A lower bound worked in full for NS₂⁻ with S1–N–S2 at 90°, (4e, 3o)

The model geometry is C2v, with these bond lengths in Å: each N–S 1.65. Angle: S1–N–S2 122°. From there the angle S1–N–S2 is set to 90°. H is the Coulomb Hamiltonian of 4 electrons in the 3 natural orbitals of a ¹A₁ CASSCF/cc-pVDZ solution, with 18 inner orbitals (9 a₁, 1 a₂, 1 b₁, 7 b₂) kept full.

Orbitals (C2v labels; main atomic weights):
1 (b₁): π(N–S); S 3p 51%, N 2p 48%
2 (a₂): nonbonding π; S 3p 99%
3 (b₁): π*(N–S); S 3p 49%, N 2p 48%

With E_pq = Σ_σ a†_pσ a_qσ, and leaving out the constant energy of the nuclei and inner orbitals, H = Σ h_pq E_pq + ½ Σ (pq|rs)(E_pq E_rs − δ_qr E_ps). The integrals below, rounded to whole millihartrees (mEh), define this finite model, whose lower bounds say nothing about the continuum. Those not related to them by permutation symmetry are zero.
h₁₁ = −1250, h₂₂ = −967, h₃₃ = −955, h₁₃ = 70
(11|11) = 405, (22|22) = 333, (33|33) = 385, (11|22) = 309, (11|33) = 385, (22|33) = 311
(12|12) = 66, (13|13) = 106, (23|23) = 77
(11|13) = −78, (12|23) = 67, (13|22) = 30, (13|33) = −67

Enclose its lowest singlet energy E by a trial state and a certificate short enough to check.

Energy bounds are rounded outwards (lower ones down, upper ones up), and floors on eigenvalues are rounded down. Gaps come from the printed energies.

The determinant Φ with occupations |220⟩ has E₀ = 2h₁₁ + 2h₂₂ + (11|11) + (22|22) + 4(11|22) − 2(12|12) = −2592. These orthogonal functions have its spin:
E₃₁²Φ/2, with coupling to Φ (13|13) = 106, lies −2h₁₁ + 2h₃₃ − (11|11) + (33|33) − 4(11|22) + 4(22|33) + 2(12|12) − 2(23|23) = 556 above it
E₃₂²Φ/2, with coupling to Φ (23|23) = 77, lies −2h₂₂ + 2h₃₃ − (22|22) + (33|33) − 4(11|22) + 4(11|33) + 2(12|12) − 2(13|13) = 300 above it
On Φ and these, H − E₀ has the lower triangle [0; 106, 556; 77, 66, 300]. The coefficients 1, −0.16, −0.2 give E ≤ −2592 − 34.2624/1.0656 ≤ −2624.15. Full CI, which is numerically exact, gives E ≤ −2624.160, so the correlation energy E₀ − E is 32.160 mEh.

On 4 electrons, H is a sum over pairs of K = (h + h′)/3 + v, where h and h′ act on the pair's two electrons and v is their repulsion. A singlet has on average 3 singlet and 3 triplet pairs. Each costs at least K's lowest eigenvalue for its spin (the D condition). The normalized pair 11 has 2×(−1250)/3 + 405 = −428.3, and 12 has (−1250 − 967)/3 + 309 ± 66. Here are K's blocks, as rounded lower triangles, each with a floor on its eigenvalues that was proved by exact elimination.
Singlet 11, 13, 22, 33: [−428.3; −77.3, −244.0; 66.0, 94.8, −311.7; 106.0, −61.8, 77.0, −251.7] ≥ −509.7
Singlet 12, 23: [−364.0; 120.3, −252.7] ≥ −441.0
Triplet 12, 23: [−496.0; 13.7, −406.7] ≥ −498.1
Triplet 13: −456.0
So E ≥ −3×509.7 − 3×498.1 = −3023.4, a gap of 1241% of the correlation energy.

Holes give the Q condition. The full shell has the Fock elements F₁₁ = −1250 + 405 + 2×309 − 66 + 2×385 − 106 = 371, F₂₂ = −967 + 333 + 2×309 − 66 + 2×311 − 77 = 463, F₃₃ = −955 + 385 + 2×385 − 106 + 2×311 − 77 = 639 and F₁₃ = −82, and the energy tr(h + F) = −1699. Its 2 holes have −F for h and the same repulsion, and form one singlet pair.
Singlet 11, 13, 22, 33: [−337.00; 5.66, −519.00; 66.00, 94.75, −593.00; 106.00, 21.21, 77.00, −893.00] ≥ −925.17
Singlet 12, 23: [−459.00; 179.00, −714.00] ≥ −806.27
So E ≥ −1699 − 925.17 = −2624.17, which is exact but for rounding, since any state of one pair is allowed.